Ternary alloy on the chain: how to share the energy among clusters

The infinite chain has a site at every integer x, and R is the distance between two sites. Each site holds an atom X, Y or Z. An X or Y has the energy −μ, and a pair of them has V, labelled by its symmetry class and species. Z has no energy.

class | R² | example | pairs per site
1 | 1 | 0 to 1 | 1

Bound the ground-state energy per site, E₀, for (V₁_XX, V₁_YY, V₁_XY, μ_X, μ_Y) = (6, 5, 2, 3, 3), (6, 2, 3, 4, 1) and (3, 3, −3, 2, 1).

With θ and P the fractions of sites and of ordered pairs that hold those species, the energy per site is E = V₁_XX P₁_XX + V₁_YY P₁_YY + 2V₁_XY P₁_XY − μ_X θ_X − μ_Y θ_Y. If a cluster's energy ε averages to E over its symmetry images, then E₀ ≥ min ε. Equal shares divide each coefficient by the number of such terms in the cluster. Optimized shares, from a linear program, move weight between terms that are congruent under the lattice's symmetries. Consistent marginals also allow differences of congruent products that are not in H, which average to zero too. Every bound is checked exactly on all states. The clusters need not be nested, and a site's letter also stands for its value.

sites | cluster | terms in θ_X, θ_Y, P₁_XX, P₁_YY, P₁_XY | states up to symmetry
2 | a at 0, b at 1 | 2, 2, 1, 1, 2 | 6
3 | a at 0, b at 1, c at 2 | 3, 3, 2, 2, 4 | 18
4 | a at −1, b at 0, c at 1, d at 2 | 4, 4, 3, 3, 6 | 45
5 | a at −1, b at 0, c at 1, d at 2, e at 3 | 5, 5, 4, 4, 8 | 135

The 2-site cluster can be checked by hand. The table below lists its states up to symmetry, with their sums of the terms in θ_X, θ_Y, P₁_XX, P₁_YY, P₁_XY, and their energies.
For (6, 5, 2, 3, 3), equal shares for (θ_X, θ_Y, P₁_XX, P₁_YY, P₁_XY) are (−3/2, −3/2, 6, 5, 2), which gives ε₁ ≥ −3/2.
For (6, 2, 3, 4, 1), equal shares are (−2, −1/2, 6, 2, 3), which gives ε₂ ≥ −2.
For (3, 3, −3, 2, 1), equal shares are (−1, −1/2, 3, 3, −3), which gives ε₃ ≥ −9/2.

ab | sums of its terms | 2ε₁ | 2ε₂ | 2ε₃
ZZ | 0, 0, 0, 0, 0 | 0 | 0 | 0
ZX | 1, 0, 0, 0, 0 | −3 | −4 | −2
ZY | 0, 1, 0, 0, 0 | −3 | −1 | −1
XX | 2, 0, 1, 0, 0 | 6 | 4 | 2
XY | 1, 1, 0, 0, 1 | −2 | 1 | −9
YY | 0, 2, 0, 1, 0 | 4 | 2 | 4

For (6, 5, 2, 3, 3), take species Y where x ≡ 0 mod 2; otherwise species Z (2-site cell). Its moments (θ_X, θ_Y, P₁_XX, P₁_YY, P₁_XY) are (0, 1/2, 0, 0, 0), so E₀ ≤ −3/2. The table gives a lowest state of each cluster under equal shares, and its lower bounds. Gaps, in brackets, are relative to the ordering energy (a uniformly random configuration’s energy minus this one’s), −1/3 + 3/2 = 7/6. Consistent marginals gain nothing over optimized shares on these clusters. An entry “same” repeats the bound to its left.

sites | lowest state | equal | optimized
2 | ZX | −3/2 | same
3 | XZX | −2 (43%) | −3/2
4 | XZXY | −19/12 (7.1%) | −3/2
5 | XZXZX | −9/5 (26%) | −3/2

So E₀ = −3/2. On 3 sites equal shares pick XZX, which, averaged over the cluster's symmetries, gives ⟨bˣ⟩ = 0 but ⟨aˣ⟩ = 1 (aˣ is 1 if a holds X, and otherwise 0), although these are congruent.

For (6, 2, 3, 4, 1), take species X where x ≡ 0 mod 2; otherwise species Z (2-site cell). Its moments are (1/2, 0, 0, 0, 0), so E₀ ≤ −2. Gaps, in brackets, are relative to the ordering energy, −1/9 + 2 = 17/9. Consistent marginals gain nothing over optimized shares on these clusters.

sites | lowest state | equal | optimized
2 | ZX | −2 | same
3 | XZX | −8/3 (35%) | −2
4 | ZXZX | −2 | same
5 | XZXZX | −12/5 (21%) | −2

So E₀ = −2.

For (3, 3, −3, 2, 1), take species Y where x ≡ 0 mod 2; otherwise species X (2-site cell). Its moments are (1/2, 1/2, 0, 0, 1/2), so E₀ ≤ −9/2. Gaps, in brackets, are relative to the ordering energy, −1 + 9/2 = 7/2. Consistent marginals gain nothing over optimized shares on these clusters.

sites | lowest state | equal | optimized
2 | XY | −9/2 | same
3 | XYX | −14/3 (4.8%) | −9/2
4 | XYXY | −9/2 | same
5 | XYXYX | −23/5 (2.9%) | −9/2

So E₀ = −9/2. On 3 sites equal shares pick XYX, which gives ⟨aˣbʸ⟩ = 1 but ⟨aʸbˣ⟩ = 0.

The linear programs for the two largest clusters took 0.05 s on 4 sites and 0.06 s on 5 sites.